Proving Temple's hypothesis for ¹Σg⁺, ³Σu⁺ and ¹Σu⁺ in two electrons on charges 1/2, 3/2 and 1/2 (line, R = 3 bohr)

Two electrons move in the continuum around fixed point charges: X(1), X(2) and X(3) lie on a line in that order, with spacing R, where R = 3. In atomic units Ĥ = h₁ + h₂ + 1/r₁₂, with h = −∇²/2 − (1/2)/r_X(1) − (3/2)/r_X(2) − (1/2)/r_X(3). Energies omit the Coulomb energy among the centres, 2·(3/4)/3 + (1/4)/6 ≈ 0.542. The point group is D∞h, of whose rotations about the z axis only multiples of 45° are used to sort the states. In each of the sectors ¹Σg⁺ (totally symmetric), ³Σu⁺ (transforming like z) and ¹Σu⁺, the levels are E₀ ≤ E₁ ≤ …, with each multiplet counted once. How much repulsion must a bound on E₁ keep for Temple's inequality to bound E₀?

Bounds are rounded outwards (lower ones and ρ down, upper ones up). Gaps and widths come from the printed numbers, and the gaps are rounded up.

For a normalized ψ of K symmetrized correlated Gaussians, λ = ⟨Ĥ⟩ is an upper bound and r = (Ĥ − λ)ψ is the residual. If λ < ρ ≤ E₁, then (Ĥ − E₀)(Ĥ − ρ) ≥ 0, which gives Temple's E₀ ≥ λ − ‖r‖²/(ρ − λ). Even with half its kinetic energy, h is certified to stay above −2.8. So with T the electrons' kinetic energy and any s > 0, Ĥ + c ≥ (T + s)/2 for c = 5.6 + s/2. Dividing the product by Ĥ + c discounts the residual's short wavelengths, and gives the weighted bound E₀ ≥ λ − μ(ρ + c)/(ρ − λ) for a certified μ ≥ 2⟨r|(T + s)⁻¹|r⟩. Both norms are rounded up far enough to cover the rounding of λ.

The states of h below −0.157 are counted by the eigenvalues above 1 of its Birman–Schwinger kernel. Expanding that in 1518 Sturmians, with a bound on the rest, shows that eigenvalue number 31 is at most 0.946, so there are only 30: 6×σg + 4×σu + 4×πu + 2×πg + 2×δg + δu + φu. Gaussian orbitals |i⟩ approximate those, and 2×σu + 3×σg + 2×πu + πg + δg more, marked °, allow for correlation. Bounds on their residuals prove h ≥ Σ eᵢ|i⟩⟨i| − 0.157(1 − P), where P projects on all 43. These are the main ones used below, with their radius about the centre of charge, their mean inverse distance from each kind of centre (which shows where they sit) and their e:

orbital | √⟨r²⟩ | ⟨1/r_X(1)⟩ | ⟨1/r_X(2)⟩ | e
1σg | 1.16 | 0.34 | 1.50 | −1.4592
1σu | 3.03 | 0.45 | 0.42 | −0.6782
2σg | 3.53 | 0.40 | 0.45 | −0.5989
3σg | 4.3 | 0.30 | 0.29 | −0.3853
2σu | 6.0 | 0.23 | 0.25 | −0.3161
4σg | 7.1 | 0.18 | 0.23 | −0.2829
3σu | 6.7 | 0.22 | 0.19 | −0.2213
4σu | 11 | 0.13 | 0.14 | −0.1808
8σg° | 5.3 | 0.34 | 0.93 | 0.0176
9σg° | 2.6 | 0.55 | 1.06 | 0.4006

Without repulsion a configuration has its bare energy, the sum of its e. A state with an electron outside P is only known to lie above −1.4592 − 0.157 = −1.6162, a ceiling on every bound from these orbitals. Bazley's projection restores part of the repulsion: by Cauchy–Schwarz, 1/r₁₂ is at least the operator that is (Q r₁₂ Q)⁻¹ on a set Q of configurations and 0 elsewhere, so that replacement lowers every level. A bound is set either by an eigenvalue of the matrix inside Q or by something left outside. Q starts from the lowest two configurations. Each later step adds the lowest one outside if that holds the bound down, and otherwise the one that gains most at that step. The first few give a certificate: with their bare energies D on a diagonal and a rounded matrix M ≥ Q r₁₂ Q, completing squares in D + M⁻¹ − x leaves as many negative ones as there are eigenvalues below x. That is done with the exact M⁻¹ and shown rounded, without terms under 0.0005, and rounding M and x can leave it a little below the table's row for the same configurations. The conclusions use each table's last row, and not these short certificates. Each table also shows how far below λ the two bounds on E₀ fall with that ρ, rounded up.

¹Σg⁺ has 9·10/2 (σg⊗σg) + 6·7/2 (σu⊗σu) + 6·7/2 (πu⊗πu) + 3·4/2 (πg⊗πg) + 3·4/2 (δg⊗δg) + 1·2/2 (δu⊗δu) + 1·2/2 (φu⊗φu) = 101 configurations. With K = 128 (11 s), λ = −2.13489540, ‖r‖² = 0.0223, s = 2, c = 6.6 and μ = 5.69×10⁻⁷.

added to Q | its bare energy | ρ set by | ρ | ρ − λ | Temple gap | weighted gap
nothing |  | 1σg 2σg | −2.059 | 0.07589540 | 0.294 | 0.00003405
(1σg)² | −1.4592 − 1.4592 = −2.9184 | 1σg 2σg | −2.059 | 0.07589540 | 0.294 | 0.00003405
1σg 2σg | −1.4592 − 0.5989 = −2.0581 | 1σg 3σg | −1.845 | 0.28989540 | 0.0770 | 0.00000934
1σg 3σg | −1.4592 − 0.3853 = −1.8445 | 1σg 4σg | −1.743 | 0.39189540 | 0.0570 | 0.00000706
1σg 4σg | −1.4592 − 0.2829 = −1.7421 | Q's matrix | −1.735 | 0.39989540 | 0.0558 | 0.00000693
1σg 8σg° | −1.4592 + 0.0176 = −1.4416 | Q's matrix | −1.731 | 0.40389540 | 0.0553 | 0.00000686
1σg 9σg° | −1.4592 + 0.4006 = −1.0586 | Q's matrix | −1.727 | 0.40789540 | 0.0547 | 0.00000680
all 101 |  | Q's matrix | −1.715 | 0.41989540 | 0.0532 | 0.00000662

Dropping the repulsion already gives ρ > λ. For the first three, with x = −1.735:

rows of M | rows of M⁻¹, to four decimals | diagonal of D + M⁻¹ − x
1.462  −0.463  −0.143 | 0.7172  0.0970  0.0252 | −0.4662
−0.463  3.431  −0.035 | 0.0970  0.3046  0.0058 | −0.0185
−0.143  −0.035  4.205 | 0.0252  0.0058  0.2387 | 0.1292

The quadratic form is about −0.466(v₁ − 0.208v₂ − 0.054v₃)² + 0.131(v₃ + 0.085v₂)² + 0.0008v₂². Outside Q nothing is below 1σg 4σg at −1.7421, so E₁ ≥ −1.7421.

³Σu⁺ has 9·6 (σg⊗σu) + 6·3 (πu⊗πg) + 3·1 (δg⊗δu) = 75 configurations. With K = 256 (43 s), λ = −1.80004695, ‖r‖² = 0.0145, s = 2, c = 6.6 and μ = 2.96×10⁻⁷.

added to Q | its bare energy | ρ set by | ρ | ρ − λ | Temple gap | weighted gap
nothing |  | 1σg 2σu | −1.776 | 0.02404695 | 0.603 | 0.00005938
1σg 1σu | −1.4592 − 0.6782 = −2.1374 | 1σg 2σu | −1.776 | 0.02404695 | 0.603 | 0.00005938
1σg 2σu | −1.4592 − 0.3161 = −1.7753 | 1σg 3σu | −1.681 | 0.11904695 | 0.122 | 0.00001224
1σg 3σu | −1.4592 − 0.2213 = −1.6805 | 1σg 4σu | −1.640 | 0.16004695 | 0.0906 | 0.00000918
1σg 4σu | −1.4592 − 0.1808 = −1.6400 | ceiling | −1.617 | 0.18304695 | 0.0793 | 0.00000806

Dropping the repulsion already gives ρ > λ. For the first three, with x = −1.589:

rows of M | rows of M⁻¹, to four decimals | diagonal of D + M⁻¹ − x
3.14  −0.79  −0.11 | 0.3307  0.0471  0.0104 | −0.2177
−0.79  5.69  −0.63 | 0.0471  0.1844  0.0192 | −0.0019
−0.11  −0.63  6.32 | 0.0104  0.0192  0.1603 | 0.0688

The quadratic form is about −0.218(v₁ − 0.216v₂ − 0.048v₃)² + 0.0693(v₃ + 0.310v₂)² + 0.0016v₂². Outside Q nothing is below 1σg 4σu at −1.6400, so E₁ ≥ −1.64.

¹Σu⁺ has 9·6 (σg⊗σu) + 6·3 (πu⊗πg) + 3·1 (δg⊗δu) = 75 configurations. With K = 256 (37 s), λ = −1.7736810, ‖r‖² = 0.0174, s = 2, c = 6.6 and μ = 3.25×10⁻⁷.

added to Q | its bare energy | ρ set by | ρ | ρ − λ | Temple gap | weighted gap
nothing |  | 1σg 2σu | −1.776 | −0.0023190 | no bound | no bound
1σg 1σu | −1.4592 − 0.6782 = −2.1374 | 1σg 2σu | −1.776 | −0.0023190 | no bound | no bound
1σg 2σu | −1.4592 − 0.3161 = −1.7753 | 1σg 3σu | −1.681 | 0.0926810 | 0.188 | 0.0000173
1σg 3σu | −1.4592 − 0.2213 = −1.6805 | 1σg 4σu | −1.640 | 0.1336810 | 0.131 | 0.0000121
1σg 4σu | −1.4592 − 0.1808 = −1.6400 | ceiling | −1.617 | 0.1566810 | 0.112 | 0.0000104

In this order it takes two configurations to lift ρ above λ. For the first three, with x = −1.579:

rows of M | rows of M⁻¹, to four decimals | diagonal of D + M⁻¹ − x
2.91  −0.91  −0.15 | 0.3633  0.0604  0.0148 | −0.1951
−0.91  5.63  −0.65 | 0.0604  0.1898  0.0210 | −0.0065
−0.15  −0.65  6.32 | 0.0148  0.0210  0.1607 | 0.0592

The quadratic form is about −0.195(v₁ − 0.310v₂ − 0.076v₃)² + 0.0604(v₃ + 0.423v₂)² + 0.0014v₂². Outside Q nothing is below 1σg 4σu at −1.6400, so E₁ ≥ −1.64.

Below, E₀ is enclosed by λ and the smallest gap. Separate Ritz calculations bound E₁ from above. The width of E₀'s enclosure is given relative to the ionization energy (the ion's ground energy, from a separate trial function, less this level's upper bound: −1.459 + 2.134 = 0.675 for ¹Σg⁺, −1.459 + 1.800 = 0.341 for ³Σu⁺, −1.459 + 1.773 = 0.314 for ¹Σu⁺).

sector | leading configurations of E₀ → E₁ (uncertified) | E₀ | width | E₁ | E₁ − E₀
¹Σg⁺ | (1σg)² (85%) → 1σg 2σg (63%) | [−2.13490202, −2.13489540] | 0.00098% | [−1.715, −1.699] | [0.419, 0.436]
³Σu⁺ | 1σg 1σu (91%) → not identified | [−1.80005501, −1.80004695] | 0.0024% | [−1.617, −1.589] | [0.183, 0.212]
¹Σu⁺ | 1σg 1σu (84%) → not identified | [−1.7736914, −1.7736810] | 0.0033% | [−1.617, −1.583] | [0.156, 0.191]

The second Ritz value of ψ's Gaussians, −1.695 in ¹Σg⁺, is above E₁ and would be a false ρ. The lowest triplet is ³Σu⁺, as the same methods give ³Σg⁺ ≥ −1.7614, ³Πu ≥ −1.6812 and at least −1.6162 in every other sector.